Casimir inequalities for a spin-½ Heisenberg strip with four sites, one triangle and one pendant spin per cell

Each cell n ∈ ℤ has spins aₙ, bₙ, cₙ and dₙ of length ½ (ħ = 1), and

H = Σₙ [aₙ·bₙ + aₙ·cₙ + bₙ·cₙ + cₙ·dₙ + cₙ·cₙ₊₁].

Bound the ground-state energy per cell, e, in exact rationals by adding angular momenta.

Bounds and percentage ranges are rounded outwards (lower ends down, upper ends up). The gap and percentages come from the printed bounds.

Averaged over n, let x = ⟨aₙ·bₙ⟩, y = ⟨aₙ·cₙ + bₙ·cₙ⟩/2, z = ⟨cₙ·dₙ⟩ and u = ⟨cₙ·cₙ₊₁⟩, so that e = x + 2y + z + u. A block here is two groups of spins, with one coupling inside each and one between them. The pairs in a group of total length A add up to [A(A + 1) − Σs(s + 1)]/2, and groups of lengths A ≥ B have a scalar product in [−B(A + 1), AB]. A block's lowest level, averaged over its images under the lattice's symmetries, is a linear inequality on the means, and a linear program combines these.

Single bonds give x ≥ −3/4, y ≥ −3/4, z ≥ −3/4 and u ≥ −3/4, so e ≥ −3/4 − 3/2 − 3/4 − 3/4 = −15/4 = −3.75.

Blocks of three spins:
- (a₁ + b₁ + c₁)² ≥ 3/4 (spin ½ or more) puts its three pairs' sum at or above (3/4 − 3×3/4)/2, so x + 2y ≥ −3/4 (the last optimum had −9/4).
- c₁·(d₁ + c₂) ≥ −½×(1 + 1), so z + u ≥ −1 (was −3/2).
Then e = (x + 2y) + (z + u) ≥ −3/4 − 1 = −7/4 = −1.75. An optimal point is x = −3/4, y = 0, z = −1/2, u = −1/2. Such blocks of four, five or six gain nothing in x, y, z and u alone.

All two-group blocks of up to six among nine consecutive spins (ordered a₁, b₁, c₁, d₁, a₂, …), with 18 unknowns, stay at −7/4.

From above, take products of blocks in which two groups at full length are coupled to their least total spin. The projection theorem gives the moments, and a bond between blocks has their product. Periods of 1 and 2 cells were searched.
- Single spins, repeated every two cells: point a₁, c₁, a₂, d₂ up and b₁, d₁, b₂, c₂ down. Then x = −1/4, y = (−2×1/4 + 2×1/4)/4 = 0, z = −1/4 and u = −1/4, so e ≤ −3/4 = −0.75.
- Pairs, repeated every cell: couple a₁ with b₁ to a singlet, so that ⟨a₁·b₁⟩ = −3/4; likewise c₁ with d₁. Then x = −3/4, y = 0, z = −3/4 and u = 0, so e ≤ −3/2 = −1.5.
- Up to five spins: nothing lower was found.

Numerically, weighted clusters of 13 spins certify e ≥ −1.622 (0.3 s for the best cluster tried), and a matrix-product state of bond dimension 32 certifies e ≤ −1.609 (0.7 s). The gap between the rational bounds −7/4 and −3/2 is 0.250, about 16% of |e| ≈ 1.609. By the numerical bounds, the rational lower bound's own error is 51 to 57% of that gap.

The matrix-product state has x = −0.750, y = 0.000, z = −0.637 and u = −0.222 (uncertified). Its excess over −7/4 is the sum of each inequality's slack times its multiplier:

inequality | slack | multiplier | product
x + 2y ≥ −3/4 | 0.000 | 1 | 0.000
z + u ≥ −1 | 0.141 | 1 | 0.141

These products, from the rounded means, add up to 0.141.

With coupling J on the u bonds, e = x + 2y + z + Ju. Other blocks then matter too:
- c₂·(c₁ + d₂ + c₃) ≥ −½×(3/2 + 1), so z + 2u ≥ −5/4.
- c₂·(c₁ + c₃) ≥ −½×(1 + 1), so u ≥ −1/2.

J | optimal x, y, z, u | e ≥
0 to 2 | −3/4, 0, −3/4, −1/4 | −3/2 − (1/4)J
2 to 4 | −3/4, 0, −1/4, −1/2 | −1 − (1/2)J